Which operators carry a lower bound: two empty orbitals and two lone pairs of the singlet [C]=C(O)F with its C1–C2 bond stretched to 2.15 Å

The singlet C₂HFO (SMILES [C]=C(O)F, with its heavy atoms numbered from the left), with its C1–C2 bond stretched from 1.29 to 2.15 Å. We keep 4 electrons in 4 localized RHF/6-31G orbitals, and freeze the other 26. Filled in the mean field: 1 = sp(F), 2 = p(C1). Empty: 3 = p(C2), 4 = p′(C1).

Let a_p and b_p remove an up and a down electron from orbital p, and E_pq = a_p†a_q + b_p†b_q. Then H = Σ h_pq E_pq + ½ Σ (pq|rs) (E_pq E_rs − δ_qr E_ps) is defined by these rounded integrals, with h_pq = h_qp and (pq|rs) = (qp|rs) = (rs|pq). Any others are set to zero. That can drop small repulsion integrals, apart from their mean field, which we add to h. With that and the rounding, this H is only a model of the active space. Energies are in millihartree.
h11 = −2588, h22 = −1139, h33 = −1085, h44 = −1134, h14 = −5, h23 = −5, h34 = −4
(11|11) = 1008, (11|22) = 151, (11|33) = 352, (11|44) = 145, (22|22) = 525, (22|33) = 259, (22|44) = 506, (33|33) = 557, (33|44) = 245, (44|44) = 606
(13|13) = 17, (23|23) = 34, (24|24) = 28, (34|34) = 2
(11|14) = 5, (11|23) = 39, (22|23) = −71, (33|23) = 64, (44|14) = −2, (44|23) = −70
(12|13) = 2, (24|34) = −7

E₀ is the lowest energy of this finite-basis H for 4 electrons with total spin 0. ⟨H⟩ is linear in the moments γ_pq = ⟨E_pq⟩ and Γ(pq|rs) = ⟨E_pq E_rs⟩ − δ_qr γ_ps, the spin-free one- and two-electron reduced density matrices (RDMs). As H is real, we can take the state to be real, with γ_pq = γ_qp and Γ(pq|rs) = Γ(rs|pq) = Γ(qp|sr). Minimizing ⟨H⟩ over all values of the moments that meet a chosen set of necessary conditions is a semidefinite program, and gives a lower bound (the variational 2-RDM method, or bootstrap).

Our operators are the excitations E_pq, the triplet excitations M_pq = √6 b_p†a_q, the singlet pairs S_pq = b_q a_p + b_p a_q, the triplet pairs T_pq = √6 a_q a_p, the hole pairs S† and T†, and c_p = √2 a_p and c†. The square roots only clear fractions. Averaging a state over all directions of its spin leaves γ and Γ unchanged, so we always do so, for trial states too. Then γ and Γ determine the averages of our operators' products. Normal ordering gives
⟨M_pq†M_rs⟩ = 3δ_pr γ_qs − Γ(qp|rs) − 2Γ(qs|rp)
⟨S_pq†S_rs⟩ = Γ(pr|qs) + Γ(ps|qr)
⟨T_pq†T_rs⟩ = Γ(pr|qs) − Γ(ps|qr)
For holes, add 2δ_pq w_rs + 2δ_rs w_pq − δ_ps w_rq − δ_rq w_ps to each Γ(pq|rs), where w = δ − γ.

The N-representability conditions that we impose are:
- Sum rules, two for the number of electrons and one for the total spin: R = Σ γ_pp − 4, R_pq = Σ_r Γ(pq|rr) − 3γ_pq and V_pq = Σ_r Γ(pr|rq) are zero.
- Box bounds: 0 ≤ γ_pp ≤ 2, 0 ≤ Γ(pp|qq) ≤ 4, and any other γ is within ±1 and Γ within ±2.
- ⟨A†A⟩ ≥ 0 for each single operator A above.
- The square O†O has ⟨O†O⟩ ≥ 0 for every real combination O of the operators in a chosen basis, so that their moment matrix ⟨A†B⟩ is positive semidefinite. It has a block for each type of operator, and the constant 1 counts as type E. Complete blocks give the P (S, T), Q (S†, T†) and G (E, M) conditions.

This H is small enough to diagonalize, so we do that first. To make a trial state, we take the main kets of the exact lowest state, and optimize and round their amplitudes. This trial state, which we don't normalize, gives an upper bound. In its kets, pq creates the singlet pair a_p†b_q† + a_q†b_p†, and pp creates a_p†b_p†.
ψ = 200|11 22⟩ − 71|11 44⟩ − 8|11 33⟩ + 3|11 23⟩ − 2|11 34⟩ − |22 33⟩
Its energy is U ≈ −5328.392, and its correlation energy, counted from its first ket, is 11.4. The orbitals hold 2.00, 1.77, 0.00 and 0.22 electrons, each rounded separately. By the gap we mean U minus the lower bound, and by a gain or loss a rise or fall of the lower bound. We also use E₀ to judge our progress and decide when to stop.

We start with all 73 operators in the basis. The bound is then −5328.408, and the gap is 0.016. Adding the T1 and T2 conditions as well, ⟨O†O + OO†⟩ ≥ 0 for every cubic O, would leave 0.015. The question is which of our operators the bound needs, if we let the gap grow to a limit of about 4.6. Choices are made before rounding, and ties or very near ties are broken arbitrarily. Gains, losses and computed bounds follow from the rounded gaps, so a very small gain or loss shows as zero. Moments, matrix entries, weights and other diagnostics are each rounded from unrounded values, so they can disagree in the last digits, or show as zero when small. Numbers are computed in floating point unless they are called proved. Proved bounds are rounded outwards, and the windows between them come from the printed numbers, as do percentages. By the minimizer we mean the optimal moments, taken near their analytic centre if they aren't unique.

Leaving aside the smallest blocks:
block | operators | gap without it | gap with no other block
E | 17 | 0.016 | 53.5
M | 16 | 0.021 | 66.6
S | 10 | 15.68 | 444
S† | 10 | 0.090 | 773
T | 6 | 0.016 | 1227
T† | 6 | 0.016 | 1227

The dual solution is a certificate: it writes ⟨H⟩ as the bound plus nonnegative terms, such as weighted squares. A term's slack is its value in ψ, so the slacks add up to the gap and show where the bound, or ψ, falls short. In a tight certificate, an operator's square can therefore have a large weight only if the operator nearly annihilates ψ. A certificate's split into squares isn't unique, so squares that we quote in different places can come from different splits.

These are some of the certificate's main squares:
weight | operator | slack
228 | S33 + 0.24 S23 + 0.04 S22 + … | 0.005
94 | E13 − 0.07 E12 + … | 0.001
90 | M13 − 0.08 M12 + … | 0.003
54 | M33 − 0.15 M23 − 0.09 M22 − 0.03 M34 + … | 0.001
20 | S44 + 0.36 S22 − 0.19 S23 + … | 0.0003
0.62 | M44 + 0.67 M14 + 0.34 M23 − 0.24 M22 + … | <0.0001
To see why S33 and S22 go together, note that S33|11 33⟩ = S22|11 22⟩. These kets have amplitudes −8 and 200 in ψ, so they cancel in S33 + 0.04 S22. Its square averages to 0.000089 in ψ, against 0.0058 for S33 alone.
Since E13 puts an electron into the nearly full sp(F), it nearly annihilates ψ, and its square averages to about 0 there.
Since M13 puts an electron into the nearly full sp(F), it nearly annihilates ψ, and its square averages to only 0.0001 there.

We first remove the whole of blocks E, T, T†, c and c†, which leaves a gap of 0.028. We then try removing each operator in turn, and drop M11, M41, S12, S13, S14, S24, S34, S12†, S13†, S14†, S22†, S24†, S34† and S44†, which add little. That leaves a gap of 0.030. From here we remove one operator at a time. Removing an operator is like adding an infinite ε to its diagonal entry in the moment matrix. As ε grows, the bound falls at the rate Z, the operator's diagonal entry in the certificate's Gram matrix. But Z shrinks as other operators take over, at first over the range r = −Z/(dZ/dε). So Zr is a rough guide to the loss. It is usually too low, and far too low if the others can't take over fully. One extra solve gives Z and r for every operator, from the interior-point solver's Hessian on the central path at a barrier weight of gap/200. The first time, we try every removal by solving again. After that we try the four with the least Zr, five at random, and those that lost least when last tried. We take the one that loses least, and the tables show it with a random sample of the others that we tried.

With 22 operators left, the gap is 0.030. We try 22 removals, and show 6.
operator | Z | r | Zr | loss
M24 | 0.83 | 0.00033 | <0.001 | 0.023
M31 | 0.0044 | 3.0 | 0.013 | 0.027
M32 | 0.059 | 0.39 | 0.023 | 0.086
M34 | 0.10 | 0.012 | 0.001 | 0.011
S23 | 36 | 0.00021 | 0.008 | 23.62
S23† | 0.0051 | 1.2 | 0.006 | 0.014
We remove M34, which moves an electron from p′(C1) to p(C2) and flips its spin. That makes M42 matter more: its loss rises from 0.028 to 0.149.
The new minimizer has Γ(33|34) = 0.0000 (0.0007 in ψ; coefficient 0 in ⟨H⟩). For A = M33, B = M43 and C = M34,
⟨A†A⟩ = 3γ33 − 3Γ(33|33) = 0.0013
⟨A†B⟩ = −3Γ(33|34) = −0.0001, ⟨B†B⟩ = 3γ33 − 2Γ(33|44) − Γ(34|43) = 0.0095
⟨A†C⟩ = 3γ34 − 3Γ(33|34) = 0.023, ⟨B†C⟩ = −3Γ(34|34) = −0.076, ⟨C†C⟩ = 3γ44 − 2Γ(33|44) − Γ(34|43) = 0.67
So O = A − 0.9B − 0.14C has ⟨O†O⟩ = −0.0033, against 0.0023 in ψ.

With 21 operators left, the gap is 0.041. We try 10 removals, and show 6.
operator | Z | r | Zr | loss
M12 | 52 | 0.0017 | 0.088 | 388
M14 | 25 | 0.000034 | 0.001 | 34.2
M21 | 0.00032 | 0.70 | <0.001 | 0.037
M42 | 0.23 | 0.0018 | <0.001 | 0.149
S33 | 152 | 0.0074 | 1.1 | 62.5
S23† | 0.0054 | 0.90 | 0.005 | 0.013
We remove S23†, which puts a singlet pair into p(C1) and p(C2).
The new minimizer has Γ(12|13) = −0.004 (0.000 in ψ; coefficient 4 in ⟨H⟩, counting every term with this moment) and Γ(13|13) = −0.015 (−0.009 in ψ; coefficient 17 in ⟨H⟩). For A = S11†, B = S23† and C = S33†,
⟨A†A⟩ = 4 − 4γ11 + 2Γ(11|11) = 0.00022
⟨A†B⟩ = 2Γ(12|13) = −0.0080, ⟨B†B⟩ = 2 − γ22 − γ33 + Γ(22|33) + Γ(23|32) = 0.22
⟨A†C⟩ = 2Γ(13|13) = −0.029, ⟨B†C⟩ = −2γ23 + 2Γ(23|33) = −0.05, ⟨C†C⟩ = 4 − 4γ33 + 2Γ(33|33) = 3.99
So O = A + 0.04B + 0.01C has ⟨O†O⟩ = −0.00029, against 0.00047 in ψ.

With 20 operators left, the gap is 0.054. We try 10 removals, and show 6.
operator | Z | r | Zr | loss
M14 | 34 | 0.000028 | 0.001 | 34.1
M21 | 0.0093 | 0.78 | 0.007 | 0.092
M31 | 0.0038 | 3.3 | 0.013 | 0.021
M42 | 0.15 | 0.0033 | <0.001 | 0.159
S11 | 0.012 | 3.0 | 0.036 | 0.069
S11† | 261 | 0.0021 | 0.55 | 0.099
We remove M31, which moves an electron from sp(F) to p(C2) and flips its spin.
The new minimizer has Γ(12|13) = −0.004 (0.000 in ψ; coefficient 4 in ⟨H⟩) and Γ(13|13) = −0.017 (−0.009 in ψ; coefficient 17 in ⟨H⟩). For A = M13, B = M21 and C = M31,
⟨A†A⟩ = 3γ33 − 2Γ(11|33) − Γ(13|31) = 0.00043
⟨A†B⟩ = −3Γ(12|13) = 0.0129, ⟨B†B⟩ = 3γ11 − 2Γ(11|22) − Γ(12|21) = 0.68
⟨A†C⟩ = −3Γ(13|13) = 0.051, ⟨B†C⟩ = −2Γ(11|23) − Γ(12|31) = −0.07, ⟨C†C⟩ = 3γ11 − 2Γ(11|33) − Γ(13|31) = 5.99
So O = A − 0.02B − 0.01C has ⟨O†O⟩ = −0.00026, against 0.00046 in ψ.

With 19 operators left, the gap is 0.075. We try 11 removals, and show 5.
operator | Z | r | Zr | loss
M12 | 76 | 0.0011 | 0.084 | 388
M14 | 26 | 0.000039 | 0.001 | 34.1
M21 | 0.00079 | 0.54 | <0.001 | 0.079
M42 | 0.52 | 0.0013 | 0.001 | 0.147
S33† | 0.024 | 6.6 | 0.16 | 0.225
We remove M21, which moves an electron from sp(F) to p(C1) and flips its spin.
The new minimizer has Γ(12|12) = 0.73 (0.00 in ψ; coefficient 0 in ⟨H⟩), γ11 = 2.00, γ22 = 1.77, Γ(11|22) = 3.54 and Γ(12|21) = −1.77. For O = M12 + 0.9 M21,
⟨O†O⟩ = [3γ22 − 2Γ(11|22) − Γ(12|21)] + 0.81[3γ11 − 2Γ(11|22) − Γ(12|21)] − 5.4Γ(12|12) = 0.00 + 0.56 − 3.94 = −3.38, against 0.55 in ψ.

With 18 operators left, the gap is 0.154. We try 10 removals, and show 6.
operator | Z | r | Zr | loss
M13 | 65 | 0.0026 | 0.17 | 393
M22 | 31 | 0.00053 | 0.016 | 171.8
M24 | 1.1 | 0.0015 | 0.002 | 7.97
M42 | 0.13 | 0.012 | 0.002 | 0.162
S11 | 0.011 | 60 | 0.66 | 7.99
S33† | 0.050 | 64 | 3.2 | 1.271
We remove M42, which moves an electron from p(C1) to p′(C1) and flips its spin. That makes S22 matter more: its loss rises from 2.92 to 48.3.
The new minimizer has Γ(23|24) = −0.60 (−0.02 in ψ; coefficient 0 in ⟨H⟩). For A = M23, B = M24 and C = M42,
⟨A†A⟩ = 3γ33 − 2Γ(22|33) − Γ(23|32) = 0.01
⟨A†B⟩ = 3γ34 − 2Γ(22|34) − Γ(23|42) = 0.08, ⟨B†B⟩ = 3γ44 − 2Γ(22|44) − Γ(24|42) = 0.68
⟨A†C⟩ = −3Γ(23|24) = 1.80, ⟨B†C⟩ = −3Γ(24|24) = 1.90, ⟨C†C⟩ = 3γ22 − 2Γ(22|44) − Γ(24|42) = 5.31
So O = A + 0.6B − 0.5C has ⟨O†O⟩ = −1.3, against 0.42 in ψ.

With 17 operators left, the gap is 0.316. We try 11 removals, and show 9.
operator | Z | r | Zr | loss
M12 | 84 | 0.0028 | 0.24 | 426
M22 | 55 | 0.0017 | 0.094 | 182.7
M23 | 46 | 0.019 | 0.87 | 41.5
M32 | 0.064 | 1.8 | 0.12 | 0.132
M33 | 57 | 0.00075 | 0.043 | 36.4
M43 | 1.0 | 0.025 | 0.025 | 7.80
S11 | 0.012 | 36 | 0.43 | 7.97
S11† | 287 | 0.0089 | 2.6 | 1.335
S33† | 0.053 | 39 | 2.1 | 1.335
We remove M32, which moves an electron from p(C1) to p(C2) and flips its spin. That makes S22 matter more: its loss rises from 48.3 to 112.4.
The new minimizer has γ34 = 0.027 (0.007 in ψ; coefficient −8 in ⟨H⟩). For A = M23, B = M24 and C = M32,
⟨A†A⟩ = 3γ33 − 2Γ(22|33) − Γ(23|32) = 0.009
⟨A†B⟩ = 3γ34 − 2Γ(22|34) − Γ(23|42) = 0.078, ⟨B†B⟩ = 3γ44 − 2Γ(22|44) − Γ(24|42) = 0.68
⟨A†C⟩ = −3Γ(23|23) = 0.24, ⟨B†C⟩ = −3Γ(23|24) = 0, ⟨C†C⟩ = 3γ22 − 2Γ(22|33) − Γ(23|32) = 5.31
So O = A − 0.1B − 0.04C has ⟨O†O⟩ = −0.011, against 0.0035 in ψ.

With 16 operators left, the gap is 0.448. We try 10 removals, and show 7.
operator | Z | r | Zr | loss
M12 | 100 | 0.0042 | 0.42 | 426
M13 | 49 | 0.0084 | 0.41 | 433
M14 | 52 | 0.00010 | 0.005 | 45.9
M24 | 0.17 | 1.6 | 0.27 | 7.82
M43 | 1.0 | 0.028 | 0.028 | 7.82
S22 | 2.9 | 378 | 1096 | 112.4
S11† | 262 | 0.0093 | 2.4 | 1.376
We remove S11†, which puts a singlet pair into sp(F). That makes S11 matter more: its loss rises from 7.96 to 40.3.
The new minimizer has Γ(13|13) = −0.12 (−0.01 in ψ; coefficient 17 in ⟨H⟩). For A = S11† and B = S33†,
⟨A†A⟩ = 4 − 4γ11 + 2Γ(11|11) = 0
⟨A†B⟩ = 2Γ(13|13) = −0.25, ⟨B†B⟩ = 4 − 4γ33 + 2Γ(33|33) = 3.98
So O = A + 0.06B has ⟨O†O⟩ = −0.016, against 0.012 in ψ.

Next we remove S33†, which leaves a gap of 1.824.

Every removal that we try now would take the gap past our limit, so we stop. A check of all the removals shows that the cheapest, of M24, would raise it to 9.52. We end with these 14 operators, for which the bound is −5330.216 and the gap is 1.824:
Block M: all but M11, M21, M31, M32, M34, M41 and M42
Block S: S11, S22, S23, S33, S44

Losses don't add. Two operators that can stand in for each other lose more together than the sum, and two that need each other lose less. We try a random 40 of the 68 pairs that share an orbital or a block. These are the three that lose most relative to the sum, the two that lose least, and three more at random:
A | B | without A | without B | without both
M23 | M44 | 258.3 | 220.3 | 286.3
M23 | S33 | 258.3 | 221.3 | 794
M24 | M43 | 7.70 | 7.70 | 7.70
M24 | S23 | 7.70 | 124.1 | 159.2
M33 | S23 | 46.7 | 124.1 | 534
M33 | S33 | 46.7 | 221.3 | 593
M43 | S44 | 7.70 | 50.1 | 86.0
S22 | S44 | 111.2 | 50.1 | 115.2

For comparison, a greedy search upwards from an empty basis picks these, with the gap after each: M22 and M23 → 854; E23 and E44 → 579; E32 → 475; E33 → 376; E11 → 317; the constant → 219.2; M44 → 180.8; E14 → 142.8; S22 and S44 → 95.4; S23 → 66.9; S33 → 49.9.

For a proof in whole numbers, we take the conditions that we chose, and leave out operators or split blocks wherever that loses little. We then search for whole numbers near their sum-of-squares certificate for 100⟨H⟩, by lattice reduction and simulated annealing, having found nothing good enough for 4⟨H⟩, 10⟨H⟩, 20⟨H⟩ or 40⟨H⟩. Each Gram matrix Z below is given by its lower triangle. It is positive semidefinite, since in Gaussian elimination every pivot is positive, and so Σ Z_AB ⟨A†B⟩ ≥ 0.

M33: 21160
M14: 167 11706
M12: 0 46 11694
M22: 13161 167 0 8498
M44: 12913 234 0 8040 8048
M13: 0 −133 −6967 0 0 4240
M23: −4674 0 0 −3234 −3034 0 1724
M43: −133 0 0 0 −133 0 46 60
M24: 0 0 0 46 46 0 −133 −14 28
Pivots: 21160, 11705, 11694, 312, 166, 88, 166, 6.5, 0.37

S33: 20380
S23: 4590 5868
S44: 50 −371 1938
S22: 850 0 700 306
S11: 425 100 0 0 25
Pivots: 20380, 4834, 1908, 19, 0.03

Single squares, with |O|² = O†O: 25650|S11†|² + 22678|T13†|²
Sum rules: −73544 R + 4844 R11 + 334 R14 + 33644 R22 − 20068 R23 + 184 R24 + 16158 R33 − 532 R34 + 33068 R44 − 5794 V11 + 668 V14 + 17488 V22 − 13536 V23 + 92 V24 + 34412 V33 − 266 V34 + 17500 V44
Subtract the averages of all these from 100⟨H⟩. For example, these coefficients of 100⟨H⟩ split as follows:
γ23: −1000 = −61206 (M) + 60204 (sum rules) + 2 (remainder)
Γ(11|23): 7800 = 27868 (M) − 20068 (sum rules)
Γ(13|13): 1700 = 1700 (S)
Γ(22|23): −14200 = 19404 (M) − 33604 (sum rules)
Γ(23|23): 3400 = 3400 (S)
Γ(23|33): 12800 = 28044 (M) + 18360 (S) − 33604 (sum rules)
Γ(24|24): 2800 = 2800 (S)
Γ(24|34): −1400 = 84 (M) − 1484 (S)
The remainder is −532844 − 90γ11 + 2γ14 + 2γ23 − 2γ34 + 2γ44 − 2Γ(11|14) + 2Γ(12|31) + 2Γ(14|44) + 24Γ(22|44) + 1220Γ(33|44), which by the box bounds is at least −533042.
So E₀ ≥ −533042/100. The computed bound was −5330.216, so this shorter proof gives up 0.204.

With the trial state, we have proved −5330.420 ≤ E₀ ≤ −5328.392, a window of 2.028, or 18% of ψ's correlation energy. Our earlier diagonalization gave E₀ ≈ −5328.407, so the lower bound is off by 2.013 and the upper by 0.015.